Contact forces on a line: energy bounds for ABCD with masses 6 : 2 : 1 : 2

Particles on a continuous line, at zero total momentum, have H = Σpᵢ²/2mᵢ − Σgᵢⱼ δ(xᵢ − xⱼ), with ħ = 1, masses m_A = 6, m_B = 2, m_C = 1 and m_D = 2, and couplings g_AB = 3, g_AC = 1, g_AD = 1, g_BC = 4, g_BD = 4 and g_CD = −1. Bound the bottom E of the spectrum of ABCD, and test its stability.

Bounds given as decimals are rounded outwards (lower ones down, upper ones up), and decimal values of ε down. Percentages come from the printed numbers.

Pairs. If the kinetic energy is shared out as Σaᵢⱼpᵢⱼ², with pᵢⱼ conjugate to xᵢ − xⱼ, each attractive pair contributes at least −g²/4a. With μ the reduced mass, the naive a = 1/(6μ) drops the pairs' overall motion, and Hall and Post's a = (mᵢ + mⱼ)/(2μΣm) does not. Their optimized version also mixes spectators' momenta into each pᵢⱼ (particles are numbered alphabetically). Percentages are gaps to the best upper bound, relative to its size.
The attractive pairs AB, AC, AD, BC and BD get a = (1/9, 7/36, 1/9, 1/4, 1/6) and E ≥ −81/4 − 9/7 − 9/4 − 16 − 24 = −893/14 (149%), or a = (8/33, 49/132, 8/33, 9/44, 2/11) and E ≥ −297/32 − 33/49 − 33/32 − 176/9 − 22 ≥ −52.55 (105%). With p₁₂ = (p₁ − p₂)/2 + (1/120)p₃ − (1/60)p₄, p₁₃ = (p₁ − p₃)/2 + (54/167)p₂ + (117/334)p₄, p₁₄ = (p₁ − p₄)/2 + (23/170)p₂ + (7/34)p₃, p₂₃ = (p₂ − p₃)/2 + (107/336)p₁ + (17/48)p₄ and p₂₄ = (p₂ − p₄)/2 + (25/166)p₁ + (17/83)p₃, the shares can be a = (0.25001, 0.14154, 0.097472, 0.55483, 0.39033), rounded down, and E ≥ −30.79 (20%).

Orderings. Cut space into the orderings of the particles, and split each contact's g into shares y and y′ for the two orderings that meet there. In one ordering, give the particles numbers u that step up by y from left to right. Completing the squares |∂ᵢΨ + 2mᵢuᵢΨ|², with Σmu shifted to 0, absorbs those shares and leaves the energy ε = −2[Σmu² − (Σmu)²/Σm], so E ≥ min ε. One choice is y = g/2. Another is Barta's, 2mᵢuᵢ = −∂ᵢ ln ψ for ψ = exp(−Σκᵢⱼ|xᵢ − xⱼ|) with κ = μg, and then ε is ψ's local energy. Mirror images are counted together.
Here κ = 9/2 (AB), 6/7 (AC), 3/2 (AD), 8/3 (BC), 4 (BD) and −2/3 (CD).
ordering | ε for y = g/2 | 2mu from ψ | its ε
ABCD | −452/11 | −48/7, −13/6, 88/21, 29/6 | −19.72
ABDC | −498/11 | −48/7, −13/6, 37/6, 20/7 | −1345/72
ACBD | −751/11 | −48/7, −8/7, 19/6, 29/6 | −12.92
ACDB | −141/11 | −48/7, −8/7, −19/6, 67/6 | −38.26
ADBC | −511/11 | −48/7, −11/6, 35/6, 20/7 | −1249/72
ADCB | −137/11 | −48/7, −11/6, −52/21, 67/6 | −39.00
BACD | −92/11 | −67/6, 15/7, 88/21, 29/6 | −46.18
BADC | −102/11 | −67/6, 15/7, 37/6, 20/7 | −45.15
BCAD | −251/11 | −67/6, 52/21, 27/7, 29/6 | −2975/72
BDAC | −21 | −67/6, 19/6, 36/7, 20/7 | −39.97
CABD | −463/11 | −20/7, −36/7, 19/6, 29/6 | −14.64
CBAD | −29 | −20/7, −35/6, 27/7, 29/6 | −19.67
Halving is limited by ACBD, where u = (0, 1/2, 5/2, 9/2) and E ≥ −2[213/4 − (29/2)²/11] = −751/11 (167%). Barta's choice is limited by BACD, and gives E ≥ −46.18 (80%).

Best shares. Maximizing min ε, with y + y′ ≥ g at each contact, is a convex problem, whose solution is rounded here. The last column compares its multipliers with the orderings' probabilities in the best one-term trial state, each rounded so that they add up to 1.
ordering | y | ε | probability
ABCD | 0.85, 2.26, −0.89 | −26.40 | 0.055 / 0.063
ABDC | 0.78, 1.82, −0.11 | −26.32 | 0.092 / 0.107
ACBD | −0.18, 1.74, 1.15 | −26.47 | 0.051 / 0.066
ACDB | 0.16, −0.16, 2.85 | −26.30 | 0.043 / 0.038
ADBC | 0.05, 2.18, 0.65 | −26.43 | 0.090 / 0.108
ADCB | 0.29, −0.84, 3.35 | −26.54 | 0.044 / 0.037
BACD | 2.15, 1.66, −0.87 | −26.30 | 0.068 / 0.051
BADC | 2.22, 1.11, −0.13 | −26.29 | 0.110 / 0.086
BCAD | 3.16, −0.66, 0.71 | −26.34 | 0.068 / 0.051
BDAC | 2.76, −0.11, 0.84 | −26.29 | 0.111 / 0.090
CABD | 1.18, 1.24, 1.24 | −26.42 | 0.132 / 0.154
CBAD | 0.84, 1.76, 0.95 | −26.29 | 0.136 / 0.149
So E ≥ −26.54, and with six decimals in y, E ≥ −26.35 (2.9%, 0.09 s).

Upper bounds. The state exp(−Σ c × gap between neighbours) is continuous if each rate c depends only on the two groups that the gap separates, and an ordering then has weight Π1/c, as does its mirror image.
Barta's ψ has c = 48/7 (A|BCD), 67/6 (B|ACD), 20/7 (C|ABD), 29/6 (D|ABC), 379/42 (AB|CD), 8 (AC|BD) and 365/42 (AD|BC), and the weighted mean of its unrounded ε gives E ≤ −24.35. Rates (8, 9.9, 3.4, 5.8, 9.2, 8.8, 9.1) give −25.19, and a sum of six such terms gives −25.60 (3.5 s).

Result. The same method bounds the fragments, whose energies are the break-up thresholds. For the whole cluster, −26.35 ≤ E ≤ −25.60. The thresholds obey E(ABD) ≥ −19.44, E(ABC) ≥ −15.09, E(BCD) ≥ −12.50 and E(BD) + E(AC) ≥ −8.43, and the rest are no lower than the last, so ABCD is stable by at least 6.1.